Ground-state conditions on ⟨ZZ⟩ for the transverse-field Ising antiferromagnet on the line graph of the sodalite net, J = (1, 1), h = 7

Spins 1/2 with Pauli matrices X, Y, Z sit on the infinite line graph of the sodalite net (a site on each of its bonds, with two sites joined if those bonds meet). Its 3D cell has twelve sites (A1 to A12), and A6(1,0,0) is A6 shifted by (1,0,0) cells. Each cell's 36 bonds form two symmetry classes:
class 1, J₁ = 1: A1–A3, A1–A5, A1–A6, A1–A10, A2–A3, A2–A7, A2–A10, A2–A11, A3–A6(1,0,0), A3–A7(0,−1,0), A4–A7, A4–A8, A4–A9, A4–A11, A5–A9(0,−1,0), A5–A10(0,0,1), A5–A12, A6–A8(−1,−1,−1), A6–A12, A7–A8(0,0,−1), A8–A12, A9–A11(−1,0,0), A9–A12, A10–A11(−1,−1,−1) (making a connected net)
class 2, J₂ = 1: A1–A2, A1–A12, A2–A4, A3–A8(0,−1,−1), A3–A10, A4–A12, A5–A6, A5–A11(−1,−1,0), A6–A7(−1,−1,0), A7–A11, A8–A9, A9–A10(0,1,1) (making squares)
H = Σ J ZᵢZⱼ − h Σ Xᵢ counts each bond once, with h = 7. Bound z₂, the mean of ⟨ZZ⟩ over the class-2 bonds, from both sides, for every periodic state that has the least energy per site, e.

Bounds and ranges are rounded outwards (lower ends down, upper ends up). Widths and percentages come from the printed numbers.

Let z₁, z₂ be the means of ⟨ZZ⟩ over each class and x that of ⟨X⟩ over the sites. Then e = 2z₁ + z₂ − 7x. A ground state is stationary, ⟨[H, O]⟩ = 0 for any local O. It is also stable, ⟨P†[H, P]⟩ ≥ 0, as no local operator P can lower its energy (Bratteli–Kishimoto–Robinson). Both conditions are linear in the state, so they survive averaging over symmetries.

Call A1 site 0 and its neighbours A3, A5, A6, A10, A2, A12 sites 1 to 6. Then
  [H, Z₀]/2i = 7Y₀
  [H, Y₀]/2i = −7Z₀ − X₀Z₁ − X₀Z₂ − X₀Z₃ − X₀Z₄ − X₀Z₅ − X₀Z₆
For P = aZ₀ + ibY₀, stability reads a²(7x) + 2ab(7) + b²(7x − 4z₁ − 2z₂) ≥ 0 for all real a and b. So x > 0 and, since |⟨ZZ⟩| ≤ 1, the determinant gives 7x² + 6x ≥ 7. That alone proves x ≥ 0.659.
Stationarity of Y₀Z₁, with equivalent strings merged, is
  −x + 7⟨Y₀Y₁⟩ − 7z₁ − ⟨X₀Z₁Z₂⟩ − ⟨X₀Z₁Z₃⟩ − ⟨X₀Z₁Z₄⟩ − ⟨X₀Z₁Z₅⟩ − ⟨X₀Z₁Z₆⟩ = 0.

Any state bounds e from above. These repeat a unit along the given cell vectors, perhaps with commuting or disjoint gates on top, so that interval arithmetic can evaluate them on the infinite lattice.
optimized unit | repeated by | e ≤
twelve unentangled spins | (1,0,0) (0,1,0) (0,0,1) | −7 + 10⁻⁶
twelve spins with 36 commuting gates exp(−iθSᶻSᶻ), one a bond, in local axes | (1,0,0) (0,1,0) (0,0,1) | −7.0927
one 12-site cluster | (1,0,0) (0,1,0) (0,0,1) | −7.0625
two 12-site clusters joined by four 4-site gates | (1,1,0) (1,0,1) (0,1,1) | −7.0933

The matrix ⟨P†Q⟩ over any list of operators is positive semidefinite in every state. A ground state averaged over symmetries keeps its energy, so entries can be equated under translations and 48 point operations, and many vanish or coincide by spin symmetries and time reversal. Optimizing over the remaining entries, or moments, is a semidefinite program, whose dual certificate is verified in interval arithmetic. The list is centred on A1, with 1 included, and reach is the sum of an operator's sites' distances from the centre, in bonds. This positivity uses X, Y, Z to reach 2 (72); H's own bond strings to reach 2 (12); other Pauli strings on bonds to reach 1 (48); products of spins two steps apart to reach 2 (234). Stability uses X, Y, Z to reach 1 (21); bond strings to reach 1 (54). The equations come from those short products O of two listed operators whose commutator needs no new moment. Each row minimizes and maximizes z₂, and also e where no trial energy is assumed.
row | constraints | moments | equations | z₂ | width, of the possible 2 | e | seconds for z₂
1 | positivity, and e at most the unentangled state's | 1350 | 0 | −0.183 to 0.061 | 12% | ≥ −7.0942 | 6
2 | positivity, and e at most the best trial state's | 1350 | 0 | −0.071 to −0.047 | 1.2% | ≥ −7.0942 | 8
3 | positivity and stationarity, with no trial state | 1350 | 25 | −0.699 to 0.707 | 70% | −7.0942 to 7.1288 | 4
4 | row 3, and stability for P on one site | 1350 | 25 | −0.076 to −0.039 | 1.9% | −7.0942 to −7.0016 | 4
5 | row 3, and stability for sums of one-site operators | 1350 | 25 | −0.061 to −0.058 | 0.15% | −7.0942 to −7.0902 | 4
6 | row 5, with bond strings in those sums | 1350 | 25 | −0.060 to −0.058 | 0.10% | −7.0942 to −7.0937 | 6
7 | row 6 without stationarity | 1350 | 0 | −0.061 to −0.058 | 0.15% | −7.0942 to −7.0936 | 6
8 | row 6, and e at most the best trial state's | 1350 | 25 | −0.060 to −0.058 | 0.10% | ≥ −7.0942 | 7
9 | row 8 with longer lists | 3439 | 151 | −0.060 to −0.059 | 0.050% | ≥ −7.0942 | 52

Row 9 takes X, Y, Z to reach 3 (186); H's own bond strings to reach 3 (30); other Pauli strings on bonds to reach 2 (96) for positivity and X, Y, Z to reach 2 (72) for stability. The trial energy alone (row 2) leaves a window of 0.024, stability and stationarity alone (row 6) leave 0.002, and together (row 8) they leave 0.002. With no wavefunction at all, the conditions prove e ≤ −7.0937, which beats every trial state here.

The rows' certificates aren't printed. Row 1 gives the best lower bound on e, and row 6 the best upper one. So −7.0942 ≤ e ≤ −7.0937. Diagonalizing 12 sites with periods (1,0,0) (0,1,0) (0,0,1) gives an uncertified −7.0917, which the upper bound rules out for the infinite lattice.
The result is −0.060 ≤ z₂ ≤ −0.059, from row 9. The unentangled state has 0.000, which is ruled out, and the best trial state has −0.058, which is ruled out. Row 8 also bounds other symmetry-averaged means:
mean | proved range
z₁ | −0.059 to −0.058
x | 0.988 to 0.989
ZZ on A1–A4 (2 steps apart) | 0.009 to 0.011
ZZ on A1–A7 (2 steps apart) | 0.002 to 0.006
ZZ on A1–A4(0,−1,0) (3 steps apart) | −0.013 to 0.012
ZZ on A1–A7(0,0,1) (3 steps apart) | −0.011 to 0.011

At other fields, row 6 needs no trial state to give:
h | z₂ | e | width of e's range, relative to its lower end
1 | −0.604 to 0.424 | −1.4055 to −1.2987 | 7.6%
3 | −0.121 to −0.106 | −3.1907 to −3.1849 | 0.18%
5 | −0.079 to −0.076 | −5.1260 to −5.1247 | 0.025%
9 | −0.049 to −0.047 | −9.0753 to −9.0750 | 0.0033%
11 | −0.041 to −0.040 | −11.0627 to −11.0624 | 0.0027%
15 | −0.031 to −0.030 | −15.0471 to −15.0468 | 0.0020%